Density-matrix conditions for a C₁₀H₁₀ non-Kekulé diradical with one triangle in the Hubbard model

The molecule is C₁₀H₁₀, with the SMILES [CH2]C(=C)C(=C)C([CH2])=C1C=C1. Its 10 carbons, numbered in that order, have one π orbital each, and the 10 bonds are 1–2–3, 4–5, 6–7, 8–9–10, 2–4, 4–6, 6–8 and 8–10. The Hamiltonian is H = −t Σ hᵢⱼ + U Σ nᵢ↑nᵢ↓, where hᵢⱼ = Σσ (c†ᵢσ cⱼσ + h.c.) hops along a bond. Here t = 1 and U = 2, so energies are in units of t.

We bound E₀, the lowest energy of this finite lattice model with 10 π electrons and any spin, by minimizing ⟨H⟩ under conditions that every two-electron density matrix obeys. The dual solutions are verified in interval arithmetic.

Bounds are rounded outwards (lower ones down, upper ones up, after a tiny safety margin that can shift even round values). Gaps, gains and their percentages come from the printed numbers.

The Hückel levels are −2.354, −1.906, −1.181, −0.586, 0, 0.454, 0.835, 1, 1.559 and 2.180, so 10 free electrons close a shell below a gap of 0.454. The best determinant found, with Sᶻ = 1, gives E₀ ≤ −7.046 and a Lanczos vector of spin 1 over 63,504 determinants gives E₀ ≤ −7.605, a correlation energy of 0.559.

Averaged over spin rotations and the four permutations of the atoms that preserve H, the one- and two-electron density matrices have 1331 distinct entries, which fix ⟨H⟩ and are tied by ⟨Σnᵢ⟩ = 10 and ⟨c†c(Σnᵢ − 10)⟩ = 0. Condition D asks for ⟨A†A⟩ ≥ 0 for every combination A of products cc, which gives blocks of 55 singlet and 45 triplet pairs. Alone, it lets all 45 electron pairs take the ground state of two electrons with the one-body terms divided by 9. That energy is at least −0.4792 for a singlet and −0.4734 for a triplet, so E₀ ≥ 45×(−0.4792) = −21.5640. This puts 7.69 electrons in one orbital.

Q does the same for c†c†, and G for c†c less a constant, with 100 charge and 100 spin operators. T1 and T2 ask for ⟨A†A + AA†⟩ ≥ 0 with A made of ccc or of c†cc, in which three-electron terms cancel; T2 has 1000 spin-½ and 450 spin-3/2 operators. Symmetry splits the blocks further.

conditions | largest block | seconds | E₀ ≥ | gap/correlation energy
DQ | 38 | 1.5 | −8.937 | 238%
DG | 66 | 4.0 | −7.951 | 62%
DQG | 66 | 4.4 | −7.828 | 40%
DQG + T1 | 184 | 18 | −7.702 | 17%
DQG + T2 terms within a bond | 66 | 4.9 | −7.828 | 40%
DQG + T2 terms on any two atoms | 182 | 7.9 | −7.782 | 32%
DQG + T1 + T2 | 560 | 200 | −7.647 | 7.5%

The optima found violate the missing conditions by these lowest eigenvalues, for A with a unit vector of coefficients over distinct products of spin orbitals.

optimum | Q (singlet, triplet) | G (charge, spin) | T1 (spin ½, 3/2) | T2 (spin ½, 3/2)
D | −3.9, −3.9 | −16, −31 | −4.0, −4.0 | −31, −31
DQ | imposed | −0.33, −0.31 | −0.088, −0.051 | −0.44, −0.34
DG | −0.077, −0.017 | imposed | −0.088, −0.030 | −0.10, −0.032
DQG | imposed | imposed | −0.033, −0.026 | −0.045, −0.032
DQG + T1 | imposed | imposed | imposed | −0.017, −0.014

A most violated T2 operator at the DQG optimum has 2%, 57% and 41% of its weight on one, two and three atoms. Of the 0.181 that T1 and T2 gain together, T1 alone brings 70% and T2 within bonds 0%. Taking one block out of DQG lowers its unrounded bound by 0.185 for G's spin block, 0.098 for Q's singlets, 0.073 for D's singlets, 0.038 for G's charge block and 0.006 for Q's triplets, and by under 0.001 for D's triplets. Some of the uncertified optimal moments compare with the symmetry-averaged trial state's as follows.

moment | DQ | DQG | all five | trial state
⟨n₁⟩ | 1.050 | 1.047 | 1.018 | 1.004
⟨n₂⟩ | 1.029 | 1.027 | 1.009 | 1.002
⟨n₄⟩ | 1.018 | 1.032 | 1.025 | 1.021
⟨n₅⟩ | 1.035 | 1.057 | 1.054 | 1.054
⟨n₆⟩ | 1.057 | 1.089 | 1.106 | 1.115
⟨n₁↑n₁↓⟩ | 0.090 | 0.126 | 0.115 | 0.108
⟨n₂↑n₂↓⟩ | 0.117 | 0.187 | 0.186 | 0.185
⟨n₄↑n₄↓⟩ | 0.099 | 0.184 | 0.190 | 0.192
⟨n₅↑n₅↓⟩ | 0.100 | 0.159 | 0.168 | 0.175
⟨n₆↑n₆↓⟩ | 0.127 | 0.223 | 0.249 | 0.260
⟨h₁₂⟩ | 1.222 | 1.190 | 1.200 | 1.213
⟨h₂₄⟩ | 0.634 | 0.744 | 0.723 | 0.696
⟨h₄₅⟩ | 1.577 | 1.453 | 1.491 | 1.531
⟨h₄₆⟩ | 0.685 | 0.794 | 0.775 | 0.753
⟨h₆₇⟩ | 1.302 | 1.201 | 1.154 | 1.138
⟨S₁·S₂⟩ | −0.602 | −0.276 | −0.264 | −0.266
⟨S₂·S₄⟩ | −0.138 | −0.096 | −0.085 | −0.071
⟨S₄·S₅⟩ | −0.849 | −0.371 | −0.372 | −0.382
⟨S₄·S₆⟩ | −0.163 | −0.101 | −0.088 | −0.076
natural occupation 4 | 1.902 | 1.843 | 1.849 | 1.871
natural occupation 5 | 1.131 | 1.102 | 1.028 | 1.000
natural occupation 6 | 0.758 | 0.845 | 0.949 | 0.992
natural occupation 7 | 0.179 | 0.167 | 0.152 | 0.127

As U varies, the first three rungs give these lower bounds.

U | best determinant | trial spin | E₀ ≤ | DQ | DG | DQG | last gap/correlation energy
−4 | −24.462 | 0 | −25.732 | −180.001 | −26.136 | −25.986 | 20%
1 | −9.370 | 0 | −9.545 | −10.035 | −9.648 | −9.578 | 19%
2 | −7.046 | 1 | −7.605 | −8.937 | −7.951 | −7.828 | 40%
4 | −4.227 | 1 | −5.172 | −7.667 | −5.751 | −5.647 | 50%
8 | −2.217 | 1 | −2.948 | −6.195 | −3.589 | −3.505 | 76%
16 | −1.120 | 1 | −1.533 | −4.626 | −1.983 | −1.946 | 100%